Is there a complete gap above band 1 of a rhombohedral lattice with space group R3̄m?

An atom in the infinite continuum has H = −∇² + V with

V = −0.8 [cos(x + z) + cos(y − z) + cos(x − y − z)].

The coordinates are the phases bᵢ·r of the conventional cell's reciprocal basis, so ∇² = ∂x² + ∂x∂y + ∂y² + 0.1∂z², with energies in units of ħ²b₁²/2m. Reciprocal vectors G = (h, j, l) have integer entries with j + l − h divisible by 3, and |G|² = h² + hj + j² + 0.1l². Bound Δ = min E₂(k) − max E₁(k), over the whole Brillouin zone of the primitive cell. Γ is the point k = 0.

Bounds are rounded outwards (lower ones down, upper ones up), and squared distances are rounded up. Percentages and bounds on Δ come from the printed numbers, unless marked “before rounding” or “by slope”.

Term by term, V ≥ v = −(0.8×3) = −2.4. Treated as separate oscillators (uncertified), the wells give Δ ≈ 0.69.

well at (in units of π) | per primitive cell | V | curvatures κ | quanta √(2κ) | lowest level
(0, 0, 0) | 1 | −2.40 | 0.240, 1.20, 1.20 | 0.693, 1.55, 1.55 | −0.50

Symmetry and time reversal leave 1/12 of the zone, a polyhedron with corners (0, 0, 3/2), (0, 0, −3/2), (3/5, 0, −1/2), (2/5, 0, 3/2), (2/5, 0, −3/2), (11/30, 11/30, 0), (7/15, 4/15, −1/2), (4/15, 4/15, 3/2) and (4/15, 4/15, −3/2), where |k|² ≤ 0.439. Plane waves up to a cutoff give upper bounds. On the rest H(k) ≥ d(G) = (|G| − |k|max)² − 2.4. If every d exceeds 0.1, subtracting Σ V|G⟩⟨G|V/(d − 0.1) over them (Schur) gives a lower matrix, whose levels below 0.1 are lower bounds at every k. Where a coarse search puts the edges, the two matrices give:

G² up to | waves | least d | E₁ at (0, 0, 3/2) | E₂ at (0, 0, 3/2)
3 | 27 | (√3.5 − 0.662)² − 2.4 ≈ −0.9 | ≤ −0.629, no lower bound | ≤ −0.293, no lower bound
5.6 | 65 | (√5.9 − 0.662)² − 2.4 ≈ 0.7 | [−0.711, −0.692] | [−0.363, −0.341]
9.5 | 157 | (√9.9 − 0.662)² − 2.4 ≈ 3.8 | [−0.69663, −0.69637] | [−0.345677, −0.345593]

With 157 waves, the symmetry points and corners show that Δ ≤ −0.345 + 0.697 = 0.352:

k | levels for V = 0 | E₁ | E₂
Γ | 0, 9/10 (×2) | [−0.763, −0.762] | [−0.036, −0.035]
(0, 0, 3/2) | 9/40 (×2) | [−0.697, −0.696] | [−0.346, −0.345]
(1/2, 0, 1/2) | 11/40 (×2) | [−0.727, −0.725] | [−0.156, −0.154]
(0, 1/2, 1) | 7/20 (×2) | [−0.704, −0.703] | [−0.255, −0.253]
(3/5, 0, −1/2) | 0.39 (×3) | [−0.703, −0.701] | [−0.265, −0.263]
(11/30, 11/30, 0) | 0.40 (×3) | [−0.710, −0.708] | [−0.222, −0.220]
(7/15, 4/15, −1/2) | 0.44 (×4) | [−0.706, −0.704] | [−0.243, −0.241]

In between, use that H(k) − |k|² is affine in k. Cut the domain into seven cells and freeze the lowest state of each centre. Its energy is at least E₁ and convex in k, so the corners prove E₁ ≤ −0.305:

corners (worst 6 cells) | top Ritz value there
(0, 0, 3/2), (3/5, 0, −1/2), (2/5, 0, −3/2), (4/15, 4/15, −3/2) | −0.305, −0.631, −0.579, −0.551
(0, 0, 3/2), (0, 0, −3/2), (2/5, 0, −3/2), (4/15, 4/15, −3/2) | −0.318, −0.598, −0.572, −0.543
(0, 0, 3/2), (3/5, 0, −1/2), (7/15, 4/15, −1/2), (4/15, 4/15, −3/2) | −0.326, −0.640, −0.635, −0.528
(0, 0, 3/2), (11/30, 11/30, 0), (7/15, 4/15, −1/2), (4/15, 4/15, −3/2) | −0.334, −0.661, −0.638, −0.521
(0, 0, 3/2), (3/5, 0, −1/2), (11/30, 11/30, 0), (7/15, 4/15, −1/2) | −0.373, −0.629, −0.660, −0.630
(0, 0, 3/2), (3/5, 0, −1/2), (11/30, 11/30, 0), (4/15, 4/15, 3/2) | −0.472, −0.559, −0.626, −0.611

For E₂, cut the domain afresh, and in each cell add to the lower matrix a large multiple of the projector on the centre's lowest state. That has rank one, so the least eigenvalue μ is still at most E₂. For any point c, μ − |k − c|² is concave in k, so its least value at the corners bounds the whole cell. With rounded entries this gives E₂ ≥ −0.706:

corners (worst 6 cells) | μ there | c | squared distance to c | least difference
(0, 0, 3/2), (11/30, 11/30, 0), (7/15, 4/15, −1/2), (4/15, 4/15, −3/2) | −0.465, −0.223, −0.261, −0.379 | (0.12, 0.12, 0.12) | 0.234, 0.184, 0.231, 0.327 | −0.706
(0, 0, 3/2), (3/5, 0, −1/2), (2/5, 0, −3/2), (4/15, 4/15, −3/2) | −0.488, −0.267, −0.370, −0.343 | (0.14, 0.07, 0.17) | 0.212, 0.230, 0.334, 0.359 | −0.704
(0, 0, 3/2), (0, 0, −3/2), (2/5, 0, −3/2), (4/15, 4/15, −3/2) | −0.501, −0.405, −0.355, −0.326 | (0.11, 0.06, 0.16) | 0.202, 0.298, 0.346, 0.376 | −0.703
(0, 0, 3/2), (3/5, 0, −1/2), (7/15, 4/15, −1/2), (4/15, 4/15, −3/2) | −0.473, −0.274, −0.257, −0.367 | (0.12, 0.12, 0.14) | 0.229, 0.229, 0.234, 0.334 | −0.702
(0, 0, 3/2), (3/5, 0, −1/2), (11/30, 11/30, 0), (7/15, 4/15, −1/2) | −0.446, −0.296, −0.225, −0.284 | (0.19, 0.1, 0.7) | 0.130, 0.282, 0.199, 0.295 | −0.579
(0, 0, 3/2), (3/5, 0, −1/2), (2/5, 0, 3/2), (4/15, 4/15, 3/2) | −0.376, −0.365, −0.292, −0.282 | (0.3, 0, 0.51) | 0.189, 0.193, 0.109, 0.162 | −0.565

Conversely, E₁ ≥ −0.69663 at (0, 0, 3/2) and E₂ ≤ −0.345593 there too, so Δ ≤ 0.351037. The slack is the distance to that, as a share of its size. Now bisect the worst cell repeatedly, each half keeping its parent's bound if that is better. Here the corner values and distances aren't rounded. For comparison, the last column uses only that √(E + 2.4) has slope at most 1 in k, with at least as many cells.

cells | max E₁ ≤ | min E₂ ≥ | Δ ≥ | slack | time | Δ ≥, by slope
7 + 7 | −0.305 | −0.702 | −0.397 | 213% | 0.1 s | −3.602
40 + 40 | −0.601 | −0.400 | 0.201 | 43% | 1.3 s | −1.231
200 + 200 | −0.671 | −0.346 | 0.325 | 7.4% | 6.7 s | −0.478
800 + 200 | −0.6928 | −0.3460 | 0.3468 | 1.2% | 11 s | −0.107

So 0.3468 ≤ Δ ≤ 0.351037, and the gap is complete. Before rounding, the cutoff's uncertainty in the two levels behind the upper bound makes up 8.0% of this interval. Discarding the cells whose bounds rule them out puts the minimum within 0.2 of (0, 0, 3/2), up to symmetry. The oscillator estimate is about 2.0 times the gap.

The same proof at other depths gives:

V scaled by | max E₁ | min E₂ | Δ
0.25 | [0.235, 0.275] | [0.172, 0.175] | [−0.103, −0.060]
0.5 | [−0.034, 0.004] | [0.048, 0.051] | [0.044, 0.085]
0.75 | [−0.347, −0.315] | [−0.127, −0.126] | [0.188, 0.221]
1 | [−0.69663, −0.6928] | [−0.3460, −0.345593] | [0.3468, 0.351037]

The gap opens between 0.25 and 0.5 times this depth.